Is there a gap in a qubit chain with the moves 001 ↔ 100 and 011 ↔ 110?

Each site of an infinite chain has the states |0⟩, |1⟩, and H = Σhᵢ, where hᵢ acts on 3 consecutive sites as P₁ + P₂ + P₃, with orthogonal projectors on
P₁: |001⟩ − 2|100⟩
P₂: 3|011⟩ − |110⟩
P₃: the span of |010⟩, |101⟩, |111⟩
Bound Δ, the infimum of the positive spectrum over all finite defects and domain walls between zero-energy states.

All bounds are rounded outwards (lower ones down, upper ones up). The percentage width comes from the printed bounds, as does the percentage after “at least”, which is rounded down.

The moves conserve the count N(1). Up to period 3, the repeating pattern on which no term acts is 0.

Upper bounds. H maps a finite defect in such patterns only to other shapes and positions of it, and any positive level among these is at least Δ (z is the Bloch phase per step, tried at ±1). A search of hundreds of defects for low levels gave these examples:
- …000 1 000… only hops, in steps of 2. On it 5H = 10 − 2z − 2z⁻¹. At z = 1 this is 6/5.
- …000 11 000… reaches more than 1000 shapes. Keeping 3, 10, 40, 200, 1000 of them, always adding the narrowest neighbour (widths up to 6, 20, 80, 400, 2000), and minimizing ⟨H²⟩/⟨H⟩, which ignores zero modes, gives Δ ≤ 1.160, 1.1539, 1.1539, 1.1539, 1.1539, the last at z = 1.

On 4 sites, h₁+h₂ splits the strings on which it acts into connected classes:
0001 0100: [[1,−2], [−2,9]]/5, characteristic polynomial 5x² − 10x + 1, eigenvalues (5 − 2√5)/5, (5 + 2√5)/5
0010 1000: [[6,−2], [−2,4]]/5, characteristic polynomial 5x² − 10x + 4, eigenvalues (5 − √5)/5, (5 + √5)/5
0011 0110 1001 1100: [[11,−3,−4,0], [−3,10,0,−3], [−4,0,10,−4], [0,−3,−4,9]]/10, characteristic polynomial (x − 1)²(100x² − 200x + 49), eigenvalues (10 − √51)/10, 1 (×2), (10 + √51)/10
0101 (and 2 more with this spectrum): 2
0111 1101 (and 1 more with this spectrum): [[19,−3], [−3,11]]/10, eigenvalues 1, 2

On 5 sites, h₁+h₂+h₃ has these classes:
00001 00100 10000: [[1,−2,0], [−2,10,−2], [0,−2,4]]/5, characteristic polynomial 25x³ − 75x² + 46x − 4, eigenvalues 0.104, 0.701, 2.19
00010 01000: [[6,−2], [−2,9]]/5, eigenvalues 1, 2
00011 00110 01001 01100 10010 11000: [[11,−3,−4,0,0,0], [−3,12,0,−3,−4,0], [−4,0,20,−4,0,0], [0,−3,−4,18,0,−3], [0,−4,0,0,20,−4], [0,0,0,−3,−4,9]]/10, characteristic polynomial 1250x⁶ − 11250x⁵ + 40300x⁴ − 73125x³ + 70445x² − 33932x + 6348, eigenvalues 0.533, 0.814, 1.28, 1.64, …
00101 10001 10100: [[11,−2,0], [−2,5,−2], [0,−2,14]]/5, characteristic polynomial 25x³ − 150x² + 271x − 134, eigenvalues 0.805, 2.30, 2.90
00111 01101 10011 10110 11001 11100: [[21,−3,−4,0,0,0], [−3,20,0,0,−3,0], [−4,0,19,−3,−4,0], [0,0,−3,20,0,−3], [0,−3,−4,0,11,−4], [0,0,0,−3,−4,19]]/10, characteristic polynomial (10x − 17)(x − 2)(10x − 23)(100x³ − 500x² + 733x − 301), eigenvalues 0.692, 1.61, 17/10, 2, …
01010 (and 2 more with this spectrum): 3
01011 01110 11010 (and 1 more with this spectrum): [[29,−3,0], [−3,20,−3], [0,−3,21]]/10, eigenvalues 17/10, 23/10, 3
10111 11101: [[29,−3], [−3,21]]/10, eigenvalues 2, 3

A short certificate, checked exactly, is M = 0.15{h₁,h₂} + 0.75{h₂,h₃} + 0.1{h₃,h₄} + 0.7{h₁,h₃} + 0.3{h₂,h₄} + {h₁,h₄} + ΣᵢΣ_P aᵢ(P) Pᵢ ≥ 0, where h = ΣP:
projector | a₁, a₂, a₃, a₄ | 1 − Σa
P₁ | 0.2, 0.3, −0.45, 0.06 | 0.89
P₂ | −0.38, 0.2, 0, 0.29 | 0.89
P₃ | −0.13, −0.25, 0.3, 0.19 | 0.89
The anticommutators have total weight 1 at each distance up to 3, as in H², and farther terms commute and have products ≥ 0. So the translates of M add up to at most H² − 0.89H, and Δ ≥ 0.89.

Lower bounds. Let εₘ be the least nonzero level of m consecutive terms with open ends. Terms more than 2 apart commute, so their products are ≥ 0, and ‖h‖ ≤ 1. Squaring the block and adding its translates, as Knabe did, then gives Δ ≥ (mεₘ − 2²)/(m − 2), which no length below makes positive. More flexibly, a semidefinite program makes Σᵢⱼhᵢhⱼ/(m − |i − j|) − γΣhᵢ/m + Y⊗1 − 1⊗Y ≥ 0 on the block, where Y acts on the excited states of m − 1 terms, within each class of strings that they connect. Over all translates Y cancels and only distant products are missing, so H² ≥ γH and Δ ≥ γ.
m | largest matrix | εₘ ≥ | in the class of | unknowns in Y | γ | seconds
3 | 6 | 0.1039 | 00001 | 25 | 0.654 | 0.04
4 | 9 | 0.1108 | 000001 | 75 | 0.999 | 0.05
5 | 18 | 0.1107 | 0000001 | 231 | 1.098 | 0.1
6 | 36 | 0.1110 | 00000001 | 763 | 1.130 | 0.3
7 | 60 | 0.1110 | 000000001 | 2577 | 1.1477 | 2
8 | 100 | 0.1111 | 0000000001 | – | not run | 0.05
9 | 200 | 0.1111 | 00000000001 | – | not run | 0.2

What mattered at m = 6. Each version of that inequality is limited by a worst block state (uncertified), whose products at distance 0, 1, … add up to about the best γ, in units of its energy. With Y = 0 it has ≈0, <1, 2, 3, 42, 53% of its energy on successive terms, whereas Y forces equal shares.
version | % of its energy in the leading parts of h | products by distance | γ
Y = 0 | P₁: 57, P₃: 43 | 1.000, −0.933, −0.164, ≈0, ≈0, ≈0 | none
no products beyond distance 2 | P₁: 37, P₃: 34, P₂: 29 | 1.000, −0.495, 0.222 | 0.727
full | P₁: 49, P₂: 30, P₃: 21 | 1.000, −0.378, 0.229, 0.174, 0.090, 0.016 | 1.130

So 1.1477 ≤ Δ ≤ 1.1539, a width of 0.54% of the upper bound. The level ε₉ ≤ 0.1112, with ≈0, ≈0, ≈0, <1, <1, 2, 3, 42, 53% of its energy on successive terms, lies at least 90% below Δ: the ends put it inside the bulk gap.